Weighted clusters for the transverse-field Ising ferromagnet on a partly diamond-decorated prismatic pentagonal lattice, J = (−1, −0.5, −0.6, −0.6), h = 2

Spins 1/2 with Pauli matrices X, Y, Z sit on the infinite prismatic pentagonal lattice with each bond of one kind replaced by a bonded pair of sites, each joined to both its ends. Its 2D cell has five sites (A, B1, B2, C1, C2), and B2(−1,0) is B2 shifted by (−1,0) cells. Each cell's nine bonds form four symmetry classes:
class 1, J₁ = −1: B1–B2, B1–B2(−1,0) (original bonds, making chains)
class 2, J₂ = −0.5: A–B1, A–B2(0,−1) (original bonds, making three-site paths)
class 3, J₃ = −0.6: A–C1, A–C1(−1,0), A–C2, A–C2(−1,0) (making one-dimensional strands)
class 4, J₄ = −0.6: C1–C2 (making dimers)
H = Σ J ZᵢZⱼ − h Σ Xᵢ counts each bond once, with h = 2. Bound the ground-state energy per site, e.

Bounds are rounded outwards (lower ones down, upper ones up). Gaps and percentages come from the printed numbers.

Let z₁, z₂, z₃, z₄ be the means of ⟨ZZ⟩ over each class and x(A), x(B), x(C) those of ⟨X⟩ over each letter's sites. Then e = −0.4 z₁ − 0.2 z₂ − 0.48 z₃ − 0.12 z₄ − 0.4 x(A) − 0.8 x(B) − 0.8 x(C). A site's X term anticommutes with its half of its bonds, of norm 1.7 at an A site, 1.25 at a B site and 0.9 at a C site. Their squares add, so e ≥ −(1/5)√(2² + 1.7²) − (2/5)√(2² + 1.25²) − (2/5)√(2² + 0.9²) ≥ −2.3457.

Any state bounds e from above. These repeat a unit along the given cell vectors, perhaps with commuting or disjoint gates on top, so that interval arithmetic can evaluate them on the infinite lattice.
optimized unit | repeated by | e ≤
five unentangled spins | (1,0) (0,1) | −2.0453
five spins with 9 commuting gates exp(−iθSᶻSᶻ), one a bond, in local axes | (1,0) (0,1) | −2.1098
one 15-site cluster | (3,0) (1,−1) | −2.0976
one 15-site cluster joined by two 4-site and one 3-site gate | (2,−1) (1,1) | −2.1167

For Anderson's cluster bound, spread one cell's total couplings, −2 for z₁, −1 for z₂, −2.4 for z₃, −0.6 for z₄, −2 for x(A), −4 for x(B) and −4 for x(C), over the matching terms in a cluster, to make an operator W. Averaged over its symmetry copies, ⟨W⟩ = 5e in the ground state, so e ≥ λ/5 for its lowest eigenvalue λ. The weights can be tuned, and other terms added with weights that cancel over equivalent places, since neither changes that average. These are five of 38 clusters tried with tuned weights, each the best trade-off of bound and simplicity in its size range, except III, picked as a weaker contrast:
I, B1 with its three neighbours and four further sites: B1, A, B2, B2(−1,0), C1, C2, C1(−1,0), C2(−1,0)
II, A with five of its six neighbours and four further sites: A, B1, C1, C2, C1(−1,0), C2(−1,0), A(1,0), A(−1,0), B2, B2(−1,0)
III, a class-4 bond with its two neighbours and six further sites: C1, C2, A, A(1,0), B1, B1(1,0), B2(0,−1), B2(1,−1), B2, B1(1,−1)
IV, B1 with its three neighbours and seven further sites: B1, A, B2(0,−1), B2, B2(−1,0), B1(1,0), B1(−1,0), C1, C2, C1(−1,0), C2(−1,0)
V, A with its six neighbours and six further sites: A, B1, B2(0,−1), C1, C2, C1(−1,0), C2(−1,0), A(1,0), A(−1,0), B2, B1(0,−1), B2(−1,0), B1(1,−1)

The table has certified lower bounds on e, with the number of free weights in brackets. The gap is from a row's best bound to the best trial state's energy, relative to that energy's magnitude, 2.1167.
cluster | sites | bonds by class | equal weights | tuned weights | added pair terms | added three-site terms | gap | seconds
I | 8 | 2+1+4+2 | −2.1842 | −2.1598 (1) | none free | none free | 2.0% | 0.3
II | 10 | 2+1+8+2 | −2.2005 | −2.1462 (3) | −2.1454 (8) | −2.1454 (24) | 1.4% | 0.7
III | 10 | 4+4+4+1 | −2.1677 | −2.1623 (1) | none free | none free | 2.2% | 0.4
IV | 11 | 4+2+4+2 | −2.1730 | −2.1465 (5) | −2.1426 (18) | −2.1426 (74) | 1.2% | 3
V | 13 | 4+2+8+2 | −2.1892 | −2.1390 (3) | −2.1388 (8) | not run | 1.0% | 5
On V, tuned weights close 69% of the gap from −2.1892 and added pair terms 0.28%.

Number the sites of II from 1 to 10. Each row's terms share its weight evenly.
for | terms | equal weight | mean in a ground state of that W | tuned weight
z₁ | 2–9, 2–10 | −2 | 0.417 | −2
z₂ | 1–2 | −1 | 0.547 | −1
z₃ | 1–3, 1–4, 1–5, 1–6 | −1.2 | 0.286 | −1.8
z₃ | 3–7, 4–7, 5–8, 6–8 | −1.2 | 0.253 | −0.6
z₄ | 3–4, 5–6 | −0.6 | 0.257 | −0.6
x(A) | 1 | −2/3 | 0.739 | −1.9
x(A) | 7, 8 | −4/3 | 0.944 | −0.1
x(B) | 2 | −4/3 | 0.735 | −3.2
x(B) | 9, 10 | −8/3 | 0.901 | −0.8
x(C) | 3, 4, 5, 6 | −4 | 0.922 | −4
Equal weights let x(B) be 0.735 on site 2 but 0.901 on the equivalent site 9. Tuning gives these two terms the weights −3.2 and −0.40, and both means become 0.874 in a mixture of the tuned W's lowest states. With these rounded weights, interval Cholesky factorization proves W ≥ −10.7320, so e ≥ −2.1464. The table's −2.1462 comes from a separate certificate, with the weights tuned to seven decimals.

The best lower bound is the table's entry for V with added pair terms, whose certificate isn't printed. So −2.1388 ≤ e ≤ −2.1167, which is 0.0714 to 0.0935 below the unentangled state's −2.0453. Quantum Monte Carlo on 900 sites at temperature 1/10 gives an uncertified −2.1227 ± 0.0006, 73% of the way from the lower bound to the upper.
uncertified mean | optimum of cluster V | best trial state | difference × coefficient in e
z₁ | 0.3600 | 0.2583 | 0.0407
z₂ | 0.2070 | 0.1151 | 0.0184
z₃ | 0.2460 | 0.1991 | 0.0225
z₄ | 0.2458 | 0.2229 | 0.0027
x(A) | 0.8831 | 0.9206 | −0.0150
x(B) | 0.8849 | 0.9269 | −0.0336
x(C) | 0.9307 | 0.9478 | −0.0137
The last column adds up to 0.0220, which differs from cluster V's gap of 0.0221 owing to rounding.

Retuning cluster II, without added terms, at other values of h gives these bounds, beside some of its uncertified means:
h | e ≥ | x(A) | x(B) | x(C)
0.5 | −1.2553 | 0.15 | 0.20 | 0.28
1 | −1.4241 | 0.35 | 0.43 | 0.54
1.5 | −1.7268 | 0.69 | 0.72 | 0.81
2.5 | −2.6090 | 0.94 | 0.93 | 0.97
3 | −3.0873 | 0.96 | 0.95 | 0.98
4 | −4.0626 | 0.98 | 0.98 | 0.99
Used as a trial state at another h, the original ground state has energy e + (−0.2 x(A) − 0.4 x(B) − 0.4 x(C))(h − 2), which can't be below that row's bound. Since e ≤ −2.1167, h = 3 gives 0.2 x(A) + 0.4 x(B) + 0.4 x(C) ≤ (−3.0873 + 2.1167)/(−1) ≤ 0.971 and h = 1.5 gives 0.2 x(A) + 0.4 x(B) + 0.4 x(C) ≥ (−1.7268 + 2.1167)/0.5 ≥ 0.779.